Casimir bounds for Cr₃Gd as a centred triangle

Site 1 is Gd³⁺ (s = 7/2); sites 2, 3, 4 are Cr³⁺ (s = 3/2). H = Σ J Sᵢ·Sⱼ over 6 bonds (model values, cm⁻¹):
J = 4 on 2–3, 2–4, 3–4
J = 2 on 1–2, 1–3, 1–4
Bound E₀, the lowest of its 512 energies, by splitting H into solvable pieces.

Bounds are rounded outwards (lower ones down, upper ones up). Gaps come from the printed bounds.

If H is a sum of pieces, E₀ is at least the sum of their lowest eigenvalues. S(A) sums the spins on the sites A, so S(A)² = Σ s(s+1) + 2Σ Sᵢ·Sⱼ. Two such spins of sizes a and b, coupled to c (written a ⊗ b → c), have S(A)·S(B) = [c(c+1) − a(a+1) − b(b+1)]/2. Images are under the 6 symmetries generated by (3 4) and (2 3).

Minimizing each bond, E₀ ≥ −3×2×(3/2)×(7/2 + 1) − 3×4×(3/2)×(3/2 + 1) = −85.5. That would need S₂·S(1,3,4) = −6.75 − 2×3.75 = −14.25, below its minimum −11.25.

A star is a site with some of its neighbours. A linear program shares the couplings among stars:
  2 S₂·S(1,3,4) ≥ −2×(3/2)×(13/2 + 1) = −22.5; likewise S₃·S(1,2,4) and S₄·S(1,2,3)
Pairs in several pieces get their full J: 2×2 = 4 on 2–3 (and pairs equivalent by symmetry). So E₀ ≥ −3×22.5 = −67.5. No weights do better: ⟨Sᵢ·Sⱼ⟩ = −77/12 on 1–2, 1–3, 1–4; −29/12 on 2–3, 2–4, 3–4 obeys all such inequalities at this energy. But it makes S(1,2,3,4)² = 27 + 2×(−3×77/12 − 3×29/12) = −26, below its minimum 0.

Adding triangles and tetrahedra:
  S(1,2,3,4)² ≥ 0
  S(2,3,4)² ≥ (1/2)×(3/2) = 0.75
Pairs in several pieces get their full J: 2×2 = 4 on 2–3. Subtract the squares' s(s+1) terms, 1×15.75 + 6×3.75 = 38.25. So E₀ ≥ 0.75 − 38.25 = −37.5. Bicliques such as S(1,2)·S(3,4) gain nothing.

S(A)², S(B)² and S(A)·S(B) commute, so mixed pieces are solvable too, bonded or not:
  2 S₁·S(2,3,4) + 2 S(2,3,4)² is least at 7/2 ⊗ 3/2 → 2: 2×(−6.75) + 2×3.75 = −6
Subtract the squares' s(s+1) terms, 6×3.75 = 22.5. So E₀ ≥ −6 − 22.5 = −28.5.

Any state's mean energy bounds E₀ from above. A collinear state with 2, 3 down frustrates 1–4, 2–3 and gives −2×10.5 − 2×9 + 9 + 10.5 = −19.5. In a coupled state Sᵢ acts as gᵢS(A) (projection theorem), with g = 1 at first. Joining A to B adds the energy K times the product S(A)·S(B), where K = Σ J gᵢgⱼ over the bonds between them:
  S₂ with S₃, 3/2 ⊗ 3/2 → 0: product (0 − 3.75 − 3.75)/2 = −3.75, K = 4, energy −15.
  S₁ with S₄, 7/2 ⊗ 3/2 → 2: product (6 − 15.75 − 3.75)/2 = −6.75, K = 2, energy −13.5.
So E₀ ≤ −15 − 13.5 = −28.5, with S = 2 carried by S(1,4).

method | certified E₀ | relative gap to −28.500
6 bonds | ≥ −85.500 | 200%
+ 16 stars | ≥ −67.500 | 137%
+ 5 triangles and tetrahedra | ≥ −37.500 | 32%
+ 3 bicliques | ≥ −37.500 | 32%
1 piece as above | ≥ −28.500 | 0
SDP, ⟨O†O⟩ ≥ 0 for O linear in the spins (2 moments, <0.1 s) | ≥ −30.376 | 6.6%
SDP, O quadratic (8 moments, <0.1 s) | ≥ −28.626 | 0.44%
collinear | ≤ −19.500 | 32%
coupled | ≤ −28.500 | 0

The bounds meet: E₀ = −28.5 cm⁻¹ exactly, and the coupled state minimizes every piece of the last split at once.